A band-filling lower bound for the attractive Hubbard model on the triangular lattice at n = 1

Spin-½ electrons move on an infinite two-dimensional lattice. The bond vectors, in the lattice basis, are (1,0), (0,1), (1,1). Each site has six bonds.

  H = −Σ_bonds t T_ij + Σ_sites U d_i,

with T_ij = Σ_σ (c†_iσ c_jσ + h.c.), n_i = n_i↑ + n_i↓ and d_i = n_i↑ n_i↓. Here t = 1 and U = −4. There is n = 1 electron per site, and e is the ground-state energy per site. How well does Pauli's principle for the Hubbard operators bound e?

Bounds are rounded outwards (lower ones down, upper ones up). Gaps and percentages come from the printed numbers.

All sites are equivalent, so a ground state averaged over lattice symmetries and spin rotations has ⟨n_iσ⟩ = 1/2. Split c_σ into ξ_σ = c_σ(1 − n_−σ) and η_σ = c_σ n_−σ. Their mean anticommutators are 1/2 and 1/2, with no cross term. On a site Σ_σ η†η = 2d and ξ†η = 0, so for any μ and λ, H − μN is a quadratic form in (ξ, η). Each level ε of the hopping matrix gives it the block [[ε − μ, ε − λ], [ε − λ, ε − μ − 2]]. Since 0 ≤ A†A ≤ {A, A†} for any sum A of these operators, the matching block of occupations lies between 0 and diag(1/2, 1/2). Its least energy f is the sum of the negative eigenvalues of that diagonal matrix times the form's block. They solve E² − τE + D = 0, with τ the product's trace and D its determinant. With both spins,
  e ≥ μ + 2 avg f(ε),
where avg is the mean over the levels.

The band is ε = −2 cos k₁ − 2 cos k₂ − 2 cos(k₁ + k₂). Let w sum the products of t over the walks of j steps from the origin to each site. By j:
    1: 1 on (−1,−1), (−1,0), (0,−1), (0,1), (1,0), (1,1). Σw² = 6.
    2: 6 on (0,0); 2 on (−2,−1), (−1,−2), (−1,−1), (−1,0), (−1,1), (0,−1), (0,1), (1,−1), (1,0), (1,1), (1,2), (2,1); 1 on (−2,−2), (−2,0), (0,−2), (0,2), (2,0), (2,2). Σw² = 90.
    3: 15 on 6 sites; 12 on (0,0); 6 on 12 sites; 3 on 12 sites; 1 on 6 sites. Σw² = 2040.
    4: 90 on (0,0); 60 on 6 sites; 48 on 6 sites; 34 on 6 sites; 16 on 12 sites; 12 on 6 sites; 6 on 6 sites; 4 on 12 sites; 1 on 6 sites. Σw² = 54810.
    5: 360 on (0,0); 340 on 6 sites; 220 on 6 sites; 200 on 6 sites; 120 on 12 sites; 75 on 6 sites; 40 on 6 sites; 35 on 12 sites; 20 on 6 sites; 10 on 12 sites; 5 on 12 sites; 1 on 6 sites. Σw² = 1588356.
    6: 2040 on (0,0); 1680 on 6 sites; 1320 on 6 sites; 1095 on 6 sites; 690 on 12 sites; 530 on 6 sites; 330 on 6 sites; 270 on 12 sites; 156 on 6 sites; 90 on 12 sites; 66 on 12 sites; 30 on 6 sites; 20 on 6 sites; 15 on 12 sites; 6 on 12 sites; 1 on 6 sites. Σw² = 47977776.
The moment M_j = avg ε^j is (−1)^j w at the start, and M_2j = Σw². These and longer walks give M_1 = 0, M_2 = 6, M_3 = −12, M_4 = 90, M_5 = −360, M_6 = 2040, M_7 = −10080 and M_8 = 54810.

A site's |t| add up to 6, so x = ε/6 lies in [−1, 1], and any polynomial p(x) ≤ f there gives a bound. It suffices that p ≤ 0, p ≤ τ and p² − τp + D ≥ 0, which exact root isolation confirms. The mean of x^j is M_j/6^j.
  μ = −1.1, λ = 0: τ = ε + 0.1, D = 0.05ε − 0.2475, p = −3.4x² + 3x − 0.707, and −1.1 + 2(−0.707 − 3.4 × 1/6) gives e ≥ −3.6474.
  μ = −0.2, λ = 0.9: τ = ε − 0.8, D = 0.05ε − 0.2925, p = −1.586x⁴ − 3.922x³ − 3.475x² + 4.623x − 1.134, and −0.2 + 2(−1.134 − 3.475 × 1/6 − 3.922 × (−1/18) − 1.586 × 5/72) gives e ≥ −3.4109.
  μ = −0.3, λ = 0.8: τ = ε − 0.7, D = 0.05ε − 0.2875, p = 1.138x⁶ + 3.077x⁵ + 0.592x⁴ − 4.158x³ − 4.1x² + 4.491x − 1.041, and −0.3 + 2(−1.041 − 4.1 × 1/6 − 4.158 × (−1/18) + 0.592 × 5/72 + 3.077 × (−5/108) + 1.138 × 85/1944) gives e ≥ −3.3899.
For the last, with each entry rounded from its exact value:
ε | τ | D | roots | f | p
−6 | −6.700 | −0.588 | −6.787, 0.087 | −6.787 | −6.821
−4.5 | −5.200 | −0.513 | −5.297, 0.097 | −5.297 | −5.302
−3 | −3.700 | −0.438 | −3.815, 0.115 | −3.815 | −3.833
−1.5 | −2.200 | −0.363 | −2.354, 0.154 | −2.354 | −2.355
0 | −0.700 | −0.288 | −0.990, 0.290 | −0.990 | −1.041
1.5 | 0.800 | −0.213 | −0.210, 1.010 | −0.210 | −0.234
3 | 2.300 | −0.138 | −0.058, 2.358 | −0.058 | −0.189
4.5 | 3.800 | −0.063 | −0.016, 3.816 | −0.016 | −0.613
6 | 5.300 | 0.013 | 0.002, 5.298 | 0 | −0.001

Upper bounds come from trial states. Uncorrelated sites, filled at random so as to minimize just the on-site terms, have energy −2. A BCS state (on-site pair amplitudes up to 0.31) gives e ≤ −3.0857. Separate strips holding 5/6 of the bonds, in matrix-product states of bond dimension 50, give e ≤ −2.9052. A gap is the distance from a lower bound to −3.0857, relative to the energy −2 + 3.0857 = 1.0857 gained over the uncorrelated sites.

Higher degrees use longer walks:
highest degree allowed | μ | λ | lower bound | gap | seconds
2 | −1.1 | 0 | −3.6474 | 52% | 0.1
4 | −0.2 | 0.9 | −3.4109 | 30% | 0.2
6 | −0.3 | 0.8 | −3.3899 | 28% | 0.1
8 | −0.44 | 0.6 | −3.3418 | 24% | 0.2
12 | −0.43 | 0.62 | −3.3346 | 23% | 0.5
16 | −0.46 | 0.62 | −3.3303 | 23% | 0.4
24 | −0.44 | 0.62 | −3.3296 | 22% | 1

Bounding the two parts of H separately gives −1.9912 for the free band (at degree 24) and −2 for the on-site term, or −3.9912 together, a gap of 83%. The table's last row closes 73% of that. With λ = μ, so that no multiple of ξ†η = 0 is added to H − μ Σ c†c, degree 24 gives −3.6547 in place of −3.3296.

Anderson's bound instead spreads one cell of H − μN over equivalent terms of an operator h on the sites 00 01 10 11 12 21, numbered from 1, and takes its lowest level over all particle numbers. Sites are named by position, so 10 is the site at (1,0). The best weights, at μ = −1.1, round to
  h = −0.6(T_12 + T_13)/2 − 0.6 T_14 − 0.91(T_24 + T_34)/2 − 0.29(T_25 + T_36)/2 − 0.6(T_45 + T_46)/2 − 0.74 d_1 − 1.1(d_2 + d_3)/2 − 1.94 d_4 − 0.22(d_5 + d_6)/2 + 0.21 n_1 + 0.26(n_2 + n_3)/2 + 0.55 n_4 + 0.08(n_5 + n_6)/2.
With 0, 1, 2, … electrons the lowest levels are about 0.00, −0.93, −2.30, −2.40, −2.63, −2.63, −2.720, −2.64, −2.62, −2.34, −2.29, −1.92, −1.80. The proved minimum gives e ≥ −2.7196 − 1.1 = −3.8196. A separate certificate, not shown, has less rounded coefficients, and its own minimum over all particle numbers gives −3.8195.
Below, U varies, and new upper bounds are from mean-field states.
U | separate parts | degree 24 | cluster | upper bound
−1 | −2.4912 | −2.2688 | −2.9415 | −2.2264
−2 | −2.9912 | −2.5930 | −3.2164 | −2.4800
−4 | −3.9912 | −3.3296 | −3.8195 | −3.0857
−8 | −5.9912 | −4.9889 | −5.2399 | −4.6685
−16 | −9.9912 | −8.6346 | −8.6773 | −8.3627
The cluster never beats the degree-24 bound here.

Result: −3.3296 ≤ e ≤ −3.0857, a gap of 22%. The lower bound comes from band filling at degree 24, by a separate certificate that is not shown.